Free energy of the spin-½ anisotropic XY antiferromagnet in a field on the square lattice with axial second neighbours at T = 6

The infinite square lattice with axial second neighbours has a site at each integer (x,y). Sites that differ by (1,0) or (0,1) share a bond of type 1, and those that differ by (2,0) share a bond of type 2. Each site has Pauli matrices X, Y, Z, and H is the sum of 2 XᵢXⱼ + YᵢYⱼ over bonds of type 1, XᵢXⱼ + (1/2) YᵢYⱼ over bonds of type 2 and −2 Zᵢ over sites. Bound f = −T ln tr e^(−H/T) per site.

Bounds are rounded outwards (lower ones down, upper ones up). Gaps and their scale Δ come from the printed numbers, and Δ is rounded up.

Cover the lattice with copies of a tile of N sites. The product of their Gibbs states gives Nf ≤ −T ln tr e^(−H_tile/T) + ⟨cut bonds⟩ (Gibbs–Bogoliubov). For a lower bound, put bonds related by H's symmetries in one class, and divide each coupling in the tile by the share of its class that the tiles keep. H is then the mean of that tiling's symmetric images, and as f is concave in H, Nf is at least the scaled tile's free energy.

The tile 1 = (0,0), 2 = (0,1), repeated by (1,0) and (0,2), has these levels.
even number of ↓: on ↑↑, ↓↓, [−4, 1; 1, 4] gives −√17, √17
odd number of ↓: on ↑↓, ↓↑, [0, 3; 3, 0] gives −3, 3
The trace is e^(0.687184) + e^(1/2) + e^(−1/2) + e^(−0.68718) ≈ 4.7464, and the cut bonds average zero, so f ≤ −4.6721. It lacks a class of bond, and so gives no lower bound.

The tile 1 = (−1,0), 2 = (0,0), 3 = (1,0), repeated by (3,0) and (0,1), has these levels.
even number of ↓: on ↑↑↑, ↑↓↓, ↓↑↓, ↓↓↑, [−6, 1, 1/2, 1; 1, 2, 3, 3/2; 1/2, 3, 2, 3; 1, 3/2, 3, 2] gives (1 − 6√5)/2, −3/2, 1/2, (1 + 6√5)/2
odd number of ↓: on ↑↑↓, ↑↓↑, ↓↑↑, ↓↓↓, [−2, 3, 3/2, 1; 3, −2, 3, 1/2; 3/2, 3, −2, 1; 1, 1/2, 1, 6] gives (1 − 2√37)/2, −7/2, 5/2, (1 + 2√37)/2
The trace is e^(1.03) + e^(0.93) + e^(7/12) + e^(1/4) + e^(−1/12) + … ≈ 10.64, so f ≤ −4.7292.

The tile 1 = (0,−1), 2 = (1,−1), 3 = (0,0), 4 = (1,0), repeated by (2,0) and (0,2), has these levels.
even number of ↓: −4√6, −4√3, 0 (×4), 4√3, 4√6
odd number of ↓: −6 − 2√5, −4 (×2), −6 + 2√5, 6 − 2√5, 4 (×2), 6 + 2√5
The trace is e^(1.75) + e^(1.63) + e^(1.15) + 2e^(2/3) + e^(0.25) + … ≈ 25.693, so f ≤ −4.8693.

These are the bounds from the tiles found to keep the most squared coupling, with times that leave out that search.
N | bonds kept | f ≥ | f ≤ | time
2 | 1 of 6 | – | −4.6721 | <0.01 s
3 | 3 of 9 | – | −4.7292 | <0.01 s
4 | 4 of 12 | – | −4.8693 | <0.01 s
5 | 6 of 15 | −6.1588 | −4.8619 | 0.01 s
6 | 9 of 18 | −5.8458 | −4.9257 | 0.02 s
8 | 14 of 24 | −5.7745 | −4.9588 | 0.05 s
9 | 15 of 27 | −5.6694 | −4.9906 | 0.1 s
10 | 19 of 30 | −5.7261 | −4.9781 | 0.5 s

Now order the sites by y, then x. Give each a shield, a few earlier sites, and let h be its bonds to earlier sites plus its field. By strong subadditivity, f is at least the mean over sites of ⟨h⟩ − T[S(site and shield) − S(shield)]. Each term alone is at least −T ln λmax(R), where R is e^(−h/T) traced over the site.
(0,0) has the earlier neighbours (−1,0), (−2,0), (0,−1), and R has eigenvalues 2.145, 2.151, 2.251, 2.256, 2.435, 2.453, 2.943, 2.949. Its shield then grows by (1,−1), (2,−1).
So −6 ln(2.949) gives f ≥ −6.49. The Markov entropy decomposition instead minimizes that mean over density matrices that agree wherever their images under H's symmetries overlap, with shields grown to k sites. Its gap to the best tiling's f ≤ −4.9906 is given relative to Δ = 1.17, the most that the best lower bound lets f lie below −T ln 2.
k | unknown averages | f ≥ | gap/Δ | time
3 | 63 | −5.5191 | 45% | 0.08 s
4 | 213 | −5.3659 | 32% | 0.3 s
5 | 529 | −5.3249 | 29% | 4 s

These are some uncertified averages in the density matrices that attain those bounds.
average | k = 3 | k = 4 | k = 5
⟨XX⟩ on (0,0), (1,0) | −0.385 | −0.187 | −0.248
⟨YY⟩ on (0,0), (1,0) | −0.084 | −0.096 | −0.078
⟨XX⟩ on (0,0), (0,1) | −0.418 | −0.378 | −0.370
⟨YY⟩ on (0,0), (0,1) | −0.119 | −0.134 | −0.143
⟨XX⟩ on (0,0), (2,0) | 0.038 | −0.275 | −0.173
⟨YY⟩ on (0,0), (2,0) | −0.060 | −0.054 | −0.038
⟨Z⟩ on (0,0) | 0.244 | 0.253 | 0.251
⟨XX⟩ on (0,0), (1,−1) | 0.804 | 0.047 | 0.185
⟨XX⟩ on (−1,0), (1,−1) | −0.258 | 0.555 | 0.213

For comparison, the high-temperature series −T ln 2 − (61/8)T⁻¹ + (9/2)T⁻² + (2017/192)T⁻³ is no bound. It is set beside the bounds on f here.
T | k = 4 ≥ | tiles ≤ | series
24 | −16.993 | −16.864 | −16.945
12 | −8.991 | −8.762 | −8.916
6 | −5.366 | −4.990 | −5.256
3 | −4.040 | −3.474 | −3.732
3/2 | −3.720 | −3.017 | −1.010